A ladder of bounds on the lowest ¹A₁, ³E and ¹E levels of two electrons on charges 3/2, 3/2, 3/2, 3/2 and 1/2 (centred tetrahedron, R = 1.5 bohr)

Two electrons move in the continuum around fixed point charges: X(2), X(3), X(4) and X(5) form a regular tetrahedron, at a distance R from X(1) at its centre, where R = 1.5. In atomic units Ĥ = h₁ + h₂ + 1/r₁₂, with h = −∇²/2 − (3/2)/r_X(1) − (3/2)/r_X(2) − (3/2)/r_X(3) − (3/2)/r_X(4) − (1/2)/r_X(5). Energies omit the Coulomb energy among the centres, (3/4)/1.5 + 3·(9/4)/1.5 + 3·(3/4)/2.4495 + 3·(9/4)/2.4495 ≈ 8.674. The point group is C3v, with X(1) at (0, 0, 0.23), X(2) at (0.71, 1.22, −0.27) and X(5) at (0, 0, 1.73) and the others placed by symmetry. In each of the sectors ¹A₁ (totally symmetric), ³E (transforming like x) and ¹E, the levels are E₀ ≤ E₁ ≤ …, with each multiplet counted once. Enclose E₀.

Bounds are rounded outwards (lower ones and ρ down, upper ones up). Percentage gaps come from the printed numbers.

The simplest bound unites the centres. With the hydrogen-like g_A = −∇²/2 − 6.5/r_A, h = (3/13)g_X(1) + (3/13)g_X(2) + (3/13)g_X(3) + (3/13)g_X(4) + (1/13)g_X(5), so dropping the repulsion and filling each g's shells gives at least −42.25 for singlets (1s²) and −26.40625 for triplets (1s 2s). The states of h below −1.08 are counted by the eigenvalues above 1 of its Birman–Schwinger kernel. Expanding that in 1425 Sturmians, with a bound on the rest, shows that eigenvalue number 27 is at most 0.966, so there are only 26: 9×a₁ + 8×e + a₂. Gaussian orbitals |i⟩ approximate those, and 2×e + a₁ more allow for correlation. Bounds on their residuals prove h ≥ Σ eᵢ|i⟩⟨i| − 1.08(1 − P), where P projects on all 31. These are the main ones used below, with their radius about the centre of charge, their mean inverse distance from each kind of centre (which shows where they sit) and their e:

orbital | √⟨r²⟩ | ⟨1/r_X(1)⟩ | ⟨1/r_X(2)⟩ | ⟨1/r_X(5)⟩ | e
1a₁ | 1.04 | 1.53 | 0.72 | 0.58 | −4.491
1e | 1.58 | 0.72 | 0.85 | 0.44 | −3.410
2a₁ | 1.61 | 0.99 | 0.69 | 0.61 | −2.971
3a₁ | 1.89 | 0.83 | 0.57 | 0.63 | −2.513
2e | 2.0 | 0.60 | 0.58 | 0.44 | −2.164
3e | 2.3 | 0.53 | 0.48 | 0.47 | −1.897

¹A₁ has 10·11/2 (a₁⊗a₁) + 10·11/2 (e⊗e) + 1·2/2 (a₂⊗a₂) = 111 configurations. ³E has 10·10 (a₁⊗e) + 10·9/2 (e⊗e) + 10·1 (e⊗a₂) = 155 configurations. ¹E has 10·10 (a₁⊗e) + 10·11/2 (e⊗e) + 10·1 (e⊗a₂) = 165 configurations. Without repulsion a configuration has its bare energy, the sum of its e. A state with an electron outside P is only known to lie above −4.491 − 1.08 = −5.571, a ceiling on every bound from these orbitals. Bazley's projection restores part of the repulsion: by Cauchy–Schwarz, 1/r₁₂ is at least the operator that is (Q r₁₂ Q)⁻¹ on a set Q of configurations and 0 elsewhere, so that replacement lowers every level.

Alone in Q, a configuration is lifted by 1/⟨r₁₂⟩, which is less than its true ⟨1/r₁₂⟩, while the others stay at their bare energies. The lowest few are:

sector | configuration | bare | ⟨r₁₂⟩ | bare + 1/⟨r₁₂⟩ | ⟨1/r₁₂⟩
¹A₁ | (1a₁)² | −4.491 − 4.491 = −8.982 | 1.338 | −8.23 | 0.989
¹A₁ | 1a₁ 2a₁ | −4.491 − 2.971 = −7.462 | 1.630 | −6.85 | 0.866
¹A₁ | 1a₁ 3a₁ | −4.491 − 2.513 = −7.004 | 1.894 | −6.48 | 0.754
¹A₁ | (1e)² | −3.410 − 3.410 = −6.820 | 1.746 | −6.25 | 0.867
³E | 1a₁ 1e | −4.491 − 3.410 = −7.901 | 1.979 | −7.40 | 0.575
³E | 1a₁ 2e | −4.491 − 2.164 = −6.655 | 2.137 | −6.19 | 0.542
³E | 1a₁ 3e | −4.491 − 1.897 = −6.388 | 2.352 | −5.96 | 0.492
³E | 1e 2a₁ | −3.410 − 2.971 = −6.381 | 2.269 | −5.94 | 0.510
¹E | 1a₁ 1e | −4.491 − 3.410 = −7.901 | 1.560 | −7.26 | 0.824
¹E | (1e)² | −3.410 − 3.410 = −6.820 | 2.041 | −6.33 | 0.672
¹E | 1a₁ 2e | −4.491 − 2.164 = −6.655 | 2.075 | −6.17 | 0.615
¹E | 1a₁ 3e | −4.491 − 1.897 = −6.388 | 2.329 | −5.96 | 0.527

With Q made of all configurations of the lowest orbitals (28 s in all), each sector's first two levels are bounded as follows:

orbitals | size of Q in ¹A₁ | E₀ ≥ | E₁ ≥ | size of Q in ³E | E₀ ≥ | E₁ ≥ | size of Q in ¹E | E₀ ≥ | E₁ ≥
1 | 1 | −8.235 | −7.462 | 0 | −7.901 | −6.655 | 0 | −7.901 | −6.820
3 | 2 | −8.215 | −7.462 | 1 | −7.396 | −6.655 | 2 | −7.250 | −6.655
4 | 4 | −8.196 | −7.004 | 2 | −7.391 | −6.655 | 3 | −7.248 | −6.655
5 | 7 | −8.173 | −6.805 | 3 | −7.381 | −6.655 | 4 | −7.248 | −6.655
8 | 13 | −8.169 | −6.802 | 9 | −7.376 | −6.388 | 11 | −7.238 | −6.388
13 | 25 | −8.163 | −6.779 | 26 | −7.367 | −6.181 | 30 | −7.219 | −6.295
18 | 44 | −8.158 | −6.773 | 50 | −7.365 | −6.173 | 55 | −7.217 | −6.293
26 | 82 | −8.157 | −6.770 | 108 | −7.364 | −6.166 | 116 | −7.214 | −6.291
28 | 91 | −8.151 | −6.766 | 126 | −7.362 | −6.160 | 135 | −7.209 | −6.289
31 | 111 | −8.144 | −6.756 | 155 | −7.361 | −6.158 | 165 | −7.205 | −6.286

For a normalized ψ of K symmetrized correlated Gaussians, λ = ⟨Ĥ⟩ is an upper bound and r = (Ĥ − λ)ψ is the residual. If λ < ρ ≤ E₁, then (Ĥ − E₀)(Ĥ − ρ) ≥ 0, which gives Temple's E₀ ≥ λ − ‖r‖²/(ρ − λ). Even with half its kinetic energy, h is certified to stay above −5.9. So with T the electrons' kinetic energy and any s > 0, Ĥ + c ≥ (T + s)/2 for c = 11.8 + s/2. Dividing the product by Ĥ + c discounts the residual's short wavelengths, and gives the weighted bound E₀ ≥ λ − μ(ρ + c)/(ρ − λ) for a certified μ ≥ 2⟨r|(T + s)⁻¹|r⟩. Both norms are rounded up far enough to cover the rounding of λ.

¹A₁ has ρ = −6.756, s = 2 and c = 12.8:

K | λ | ‖r‖² | μ | Temple's bound | weighted bound | seconds
2 | −7.966 | 3.68 | 0.254 | −11.01 | −9.235 | 0.1
4 | −8.055 | 2.80 | 0.0879 | −10.22 | −8.464 | 0.3
8 | −8.081 | 1.69 | 0.0294 | −9.36 | −8.216 | 0.8
16 | −8.0922 | 0.967 | 0.00661 | −8.816 | −8.1221 | 1.9
32 | −8.09467 | 0.531 | 0.00118 | −8.492 | −8.10000 | 5.4
64 | −8.095072 | 0.224 | 0.000172 | −8.263 | −8.095849 | 16
128 | −8.0951287 | 0.0810 | 1.53×10⁻⁵ | −8.1557 | −8.0951978 | 62

In the last row ρ − λ = 1.3391287, so the weighted bound subtracts 1.53×10⁻⁵·6.044/1.3391287 ≤ 0.0000691.

³E has ρ = −6.158, s = 2 and c = 12.8:

K | λ | ‖r‖² | μ | Temple's bound | weighted bound | seconds
2 | −7.178 | 3.63 | 0.280 | −10.74 | −9.002 | 0.1
4 | −7.284 | 2.85 | 0.103 | −9.82 | −7.892 | 0.2
8 | −7.325 | 1.72 | 0.0337 | −8.80 | −7.517 | 0.5
16 | −7.3374 | 1.43 | 0.0102 | −8.55 | −7.3949 | 1.5
32 | −7.34106 | 0.547 | 0.00151 | −7.804 | −7.34954 | 4.7
64 | −7.34158 | 0.275 | 0.000265 | −7.574 | −7.34307 | 16
128 | −7.341672 | 0.119 | 3.52×10⁻⁵ | −7.443 | −7.341870 | 61

In the last row ρ − λ = 1.183672, so the weighted bound subtracts 3.52×10⁻⁵·6.642/1.183672 ≤ 0.000198.

¹E has ρ = −6.286, s = 2 and c = 12.8:

K | λ | ‖r‖² | μ | Temple's bound | weighted bound | seconds
2 | −6.964 | 3.93 | 0.328 | −12.77 | −10.116 | 0.1
4 | −7.091 | 3.18 | 0.125 | −11.05 | −8.103 | 0.2
8 | −7.135 | 2.13 | 0.0503 | −9.65 | −7.521 | 0.5
16 | −7.152 | 1.55 | 0.0146 | −8.95 | −7.262 | 1.5
32 | −7.1583 | 0.731 | 0.00251 | −7.997 | −7.1771 | 4.2
64 | −7.15920 | 0.309 | 0.000366 | −7.514 | −7.16194 | 15
128 | −7.159328 | 0.134 | 5.16×10⁻⁵ | −7.313 | −7.159713 | 62

In the last row ρ − λ = 0.873328, so the weighted bound subtracts 5.16×10⁻⁵·6.514/0.873328 ≤ 0.000385.

Here are the lower bounds together. In brackets is each one's gap to the best upper bound, relative to the ionization energy (the ion's ground energy, from a separate trial function, less this level's upper bound: −4.490 + 8.095 = 3.605 for ¹A₁, −4.490 + 7.341 = 2.851 for ³E, −4.490 + 7.159 = 2.669 for ¹E).

method | ¹A₁ | ³E | ¹E
united centres | −42.25 (947%) | −26.407 (669%) | −42.25 (1315%)
bare | −8.982 (25%) | −7.901 (20%) | −7.901 (28%)
Bazley, one configuration | −8.235 (3.9%) | −7.396 (1.9%) | −7.261 (3.8%)
Bazley, 31 orbitals | −8.144 (1.4%) | −7.361 (0.68%) | −7.205 (1.7%)
Temple | −8.1557 (1.7%) | −7.443 (3.6%) | −7.313 (5.8%)
weighted | −8.0951978 (0.0019%) | −7.341870 (0.0069%) | −7.159713 (0.014%)
E₀ ∈ | [−8.0951978, −8.0951287] | [−7.341870, −7.341672] | [−7.159713, −7.159328]

³E − ¹A₁ is in [0.7532587, 0.7535258], and the first row whose bound on ³E proves that order is "bare". ¹E − ¹A₁ is in [0.9354157, 0.9358698], and the first row whose bound on ¹E proves that order is "bare". Adding at least 8.674 for the centres puts ¹A₁ above 0.578, at least 2.828 above separated centres with one 1s electron on a charge 3/2 and one 1s electron on another charge 3/2 (−9/8 − 9/8 = −2.25). Adding at least 8.674 for the centres puts ³E above 1.332, at least 3.582 above separated centres with one 1s electron on a charge 3/2 and one 1s electron on another charge 3/2. The lowest triplet is ³E, as the same methods give ³A₁ ≥ −6.907 and ³A₂ ≥ −6.367. The last trial functions have these means, which are not bounds (Σ runs over the electrons, and equivalent centres are averaged):

state | kinetic energy | r₁₂ | 1/r₁₂ | Σ1/r_X(1) | Σ1/r_X(2) | Σ1/r_X(5)
¹A₁ | 2.298 | 1.59 | 0.793 | 2.680 | 1.468 | 1.124
³E | 2.892 | 2.10 | 0.537 | 2.129 | 1.572 | 1.004
¹E | 2.961 | 1.84 | 0.664 | 2.200 | 1.550 | 1.017